Four strictly correlated electrons in a row of three Gaussian dots

On a continuous line, the density ρ is a sum of normalized peaks, with weights 2.25 for exp(−x²), 1 for exp(−0.5(x − 2)²) and 0.75 for exp(−0.25(x − 5)²). Pairs at distance d repel with w = exp(−d/2). V is the least mean repulsion of any plan, a joint distribution of the four positions with density ρ.

Bounds on the repulsion are rounded outwards (lower ones down, upper ones up), but the terms of a sum to the nearest. Gaps come from the printed numbers.

Let N(x) be the mean number to the left of x. For falling, convex w, Seidl's plan is optimal (Colombo, De Pascale and Di Marino): draw t uniformly from (0, 1), and put the electrons where N(x) = t, t + 1, t + 2 and t + 3. It keeps the count in every interval as steady as whole numbers allow. Here the electrons' territories meet at x = −0.11, 0.72 and 2.58.

To bound its energy, cut t into K equal slices. Since w is convex, a pair's mean repulsion in a slice is at least w at its mean distance (Jensen), and at most the chord of w there, drawn across all distances that the positions' ranges allow (w at the least, if they are unbounded). For K = 5, with the chords from unrounded positions:
t | ranges of the positions | mean positions | repulsion ≥ | ≤
0 to 0.2 | −∞ to −0.96, −0.11 to 0.04, 0.72 to 0.95, 2.58 to 3.16 | −1.282, −0.036, 0.830, 2.856 | 0.5363 + 0.3478 + 0.1263 + 0.6486 + 0.2355 + 0.3631 ≥ 2.257 | 2.523
0.2 to 0.4 | −0.96 to −0.66, 0.04 to 0.19, 0.95 to 1.26, 3.16 to 3.97 | −0.795, 0.115, 1.101, 3.545 | 0.6344 + 0.3875 + 0.1142 + 0.6108 + 0.1800 + 0.2946 ≥ 2.221 | 2.255
0.4 to 0.6 | −0.66 to −0.45, 0.19 to 0.35, 1.26 to 1.65, 3.97 to 4.89 | −0.55, 0.27, 1.45, 4.43 | 0.6637 + 0.3679 + 0.0829 + 0.5543 + 0.1249 + 0.2254 ≥ 2.019 | 2.052
0.6 to 0.8 | −0.45 to −0.27, 0.35 to 0.52, 1.65 to 2.10, 4.89 to 5.88 | −0.3576, 0.4327, 1.8730, 5.3685 | 0.6736 + 0.3278 + 0.0571 + 0.4867 + 0.0848 + 0.1742 ≥ 1.804 | 1.834
0.8 to 1 | −0.27 to −0.11, 0.52 to 0.72, 2.10 to 2.58, 5.88 to ∞ | −0.191, 0.615, 2.332, 6.743 | 0.6683 + 0.2832 + 0.0312 + 0.4238 + 0.0467 + 0.1102 ≥ 1.563 | 1.705

Averaging over the slices, with the last upper bound standing for V in gap/V:
K | V ≥ | V ≤ | gap/V | time
1 | 1.91 | 3.98 | 105% | 0.01 s
2 | 1.95 | 2.49 | 27% | 0.03 s
5 | 1.9728 | 2.0738 | 5.1% | 0.03 s
20 | 1.9769 | 1.9882 | 0.57% | 0.1 s
100 | 1.97753 | 1.97874 | 0.061% | 0.4 s
500 | 1.977591 | 1.977750 | 0.0080% | 3 s

The dual certificate is the Kantorovich potential u, whose slope at x is the leftward force from the other electrons when one is at x. With u(−∞) = 0, uncertified and from unrounded positions:
x | ρ | N(x) | the others | u′ | u
−1 | 0.47 | 0.178 | 0.0, 0.9, 3.1 | 0.56 | 1.22
0 | 1.3 | 1.148 | −1.1, 0.9, 3.0 | 0.14 | 1.72
1 | 0.71 | 2.233 | −0.9, 0.1, 3.3 | −0.35 | 1.62
2 | 0.44 | 2.757 | −0.3, 0.5, 5.6 | −0.31 | 1.28
3 | 0.32 | 3.150 | −1.1, 0.0, 0.9 | −0.35 | 0.95
4 | 0.22 | 3.407 | −0.6, 0.2, 1.3 | −0.25 | 0.65
5 | 0.22 | 3.624 | −0.4, 0.4, 1.7 | −0.18 | 0.44
6 | 0.16 | 3.820 | −0.3, 0.5, 2.1 | −0.13 | 0.28
7 | 0.078 | 3.941 | −0.2, 0.7, 2.4 | −0.09 | 0.18
8 | 0.022 | 3.987 | −0.1, 0.7, 2.5 | −0.05 | 0.11

Moving the peaks, with their shapes fixed (K = 200):
centres | V ≥ | V ≤
0, 1, 2.5 | 2.77831 | 2.77905
0, 1.5, 3.75 | 2.34259 | 2.34317
0, 3, 7.5 | 1.48397 | 1.48439
0, 4, 10 | 1.20813 | 1.20853